Weighted clusters for the SU(4) Heisenberg model on a bond-depleted kagome lattice, J = (1, 1, 1, 1)

SU(4) spins, each with four colours, sit on an infinite kagome lattice with 1/3 of its bonds removed. Its 2D cell has six sites (A, B1, B2, C1, C2, D), and C1(−1,0) is C1 shifted by (−1,0) cells. Each cell's eight bonds form four symmetry classes:
class 1, J₁ = 1: A–C1, A–C2 (making three-site paths)
class 2, J₂ = 1: B1–C1(−1,0), B2–C2 (making dimers)
class 3, J₃ = 1: B1–D, B2–D(0,−1) (making three-site paths)
class 4, J₄ = 1: A–B1, A–B2(1,0) (making three-site paths)
H = Σ J Pᵢⱼ counts each bond once. Pᵢⱼ swaps two sites' colours. Bound the ground-state energy per site, e.

Bounds are rounded outwards (lower ones down, upper ones up). Gaps and percentages come from the printed numbers.

Let p₁, p₂, p₃, p₄ be the means of ⟨P⟩ over each class. Then e = (1/3)p₁ + (1/3)p₂ + (1/3)p₃ + (1/3)p₄. The contents of Young diagrams with at most four rows show p₂ ≥ −1 on a bond, p₃ ≥ −1 on a bond and 2p₁ + 2p₄ ≥ −3 on a four-arm star (A, B1, C1, C2, B2(1,0)). Multiplying by 1/3, 1/3 and 1/6 and summing gives e ≥ −1.1667.

Any state bounds e from above. These repeat a unit along the given cell vectors, perhaps with commuting or disjoint gates on top, so that interval arithmetic can evaluate them on the infinite lattice.
optimized unit | repeated by | e ≤
six unentangled spins | (1,0) (0,1) | 10⁻⁶
three 8-site clusters | (2,1) (2,−1) | −0.6708
three 8-site clusters joined by eight 2-site gates | (2,0) (0,2) | −0.7458

For Anderson's cluster bound, spread one cell's total couplings, 2 for p₁, 2 for p₂, 2 for p₃ and 2 for p₄, over the matching terms in a cluster, to make an operator W. Averaged over its symmetry copies, ⟨W⟩ = 6e in the ground state, so e ≥ λ/6 for its lowest eigenvalue λ. The weights can be tuned, and other terms added with weights that cancel over equivalent places, since neither changes that average. These are four of 20 clusters tried with tuned weights, each the best trade-off of bound and simplicity in its size range, except II, picked as a weaker contrast:
I, a class-1 bond with its four neighbours and one further site: A, C1, B1, B1(1,0), B2(1,0), C2, D
II, B1 with its three neighbours and three further sites: B1, D, C1(−1,0), A, C1, B2(0,1), B2(1,0)
III, A with its four neighbours and four further sites: A, B1, B2(1,0), C1, C2, B2, B1(1,0), D, D(1,−1)
IV, a class-4 bond with its five neighbours and three further sites: A, B1, C1, C1(−1,0), C2, B2(1,0), D, B1(1,0), B2, D(1,−1)

The table has certified lower bounds on e, with the number of free weights in brackets. The gap is from a row's best bound to the best trial state's energy, relative to 1.0791, that state's depth below the infinite-temperature energy 1/3.
cluster | sites | bonds by class | equal weights | tuned weights | added pair terms | added three-site terms | gap | seconds
I | 7 | 2+1+1+2 | −1.0723 | −1.0297 (2) | −1.0293 (4) | −1.0282 (8) | 26% | 0.4
II | 7 | 1+1+2+2 | −1.1566 | −1.0978 (2) | none free | none free | 33% | 0.3
III | 9 | 2+2+2+2 | −0.9811 | none free | none free | not run | 22% | 0.1
IV | 10 | 2+3+2+2 | −0.9747 | −0.9723 (5) | −0.9717 (18) | not run | 21% | 4
On IV, tuned weights close 1.0% of the gap from −0.9747 and added pair terms 0.26%.

Number the sites of IV from 1 to 10. Each row's terms share its weight evenly.
for | terms | equal weight | mean in a ground state of that W | tuned weight
p₁ | 1–3 | 1 | −0.684 | 1
p₁ | 1–5 | 1 | −0.684 | 1
p₂ | 2–4 | 2/3 | −0.939 | 0.5
p₂ | 3–8 | 2/3 | −0.877 | 0.8
p₂ | 5–9 | 2/3 | −0.877 | 0.7
p₃ | 2–7 | 1 | −0.959 | 1
p₃ | 6–10 | 1 | −0.942 | 1
p₄ | 1–2 | 1 | −0.303 | 1.1
p₄ | 1–6 | 1 | −0.480 | 0.9
Equal weights let p₄ be −0.480 on 1–6 but −0.303 on the equivalent 1–2. Tuning gives these two terms the weights 0.90 and 1.1, and both means become −0.400 in a mixture of the tuned W's lowest states. For the Young diagrams [4,3,2,1], [3,3,3,1], [4,2,2,2], [4,4,1,1], [3,3,2,2], W's lowest levels are −5.8340, −5.8161, −5.7126, −5.7091, −5.6955, and no other sector goes below the least of them. With these rounded weights, interval Cholesky factorization proves W ≥ −5.8340, so e ≥ −0.9724. The table's −0.9723 comes from a separate certificate, with the weights tuned to seven decimals.

That optimum still tells apart operators that the lattice makes equivalent. Added terms equalize the set below, the best of up to four tried, using one of the 13 further free weights.
added terms | mean beforehand | weight
P on 2–9 | 0.395 | −0.03
P on 6–8 | 0.479 | 0.03
The nine earlier weights are now 0.97, 1.03, 0.51, 0.74, 0.75, 1.05, 0.95, 1.11, 0.89. With this rounding, W ≥ −5.8318, so e ≥ −0.9720, a gain of 0.0004. The table's −0.9717 comes from a separate certificate, with all 18 free weights tuned to seven decimals.

The best lower bound is the table's entry for IV with added pair terms, whose certificate isn't printed. So −0.9717 ≤ e ≤ −0.7458, which is 0.7458 to 0.9717 below the unentangled state's 0.
uncertified mean | optimum of cluster IV | best trial state | difference × coefficient in e
p₁ | −0.6592 | −0.5034 | 0.0519
p₂ | −0.9034 | −0.7690 | 0.0448
p₃ | −0.9520 | −0.6708 | 0.0937
p₄ | −0.4003 | −0.2944 | 0.0353
The last column adds up to 0.2257, which differs from cluster IV's gap of 0.2259 owing to rounding.

Retuning cluster I, without added terms, at other values of J₃ gives these bounds, beside its uncertified means:
J₃ | e ≥ | p₁ | p₂ | p₃ | p₄
0.25 | −0.8085 | −0.47 | −0.96 | −0.65 | −0.83
0.5 | −0.8739 | −0.49 | −0.96 | −0.88 | −0.72
0.75 | −0.9502 | −0.56 | −0.96 | −0.94 | −0.62
1.25 | −1.1105 | −0.57 | −0.96 | −0.98 | −0.57
1.5 | −1.1921 | −0.56 | −0.96 | −0.98 | −0.58
2 | −1.3566 | −0.49 | −0.96 | −0.99 | −0.64
Used as a trial state at another J₃, the original ground state has energy e + ((1/3)p₃)(J₃ − 1), which can't be below that row's bound. Since e ≤ −0.7458, J₃ = 0.25 gives p₃ ≤ (−0.8085 + 0.7458)/(−0.25) ≤ 0.251.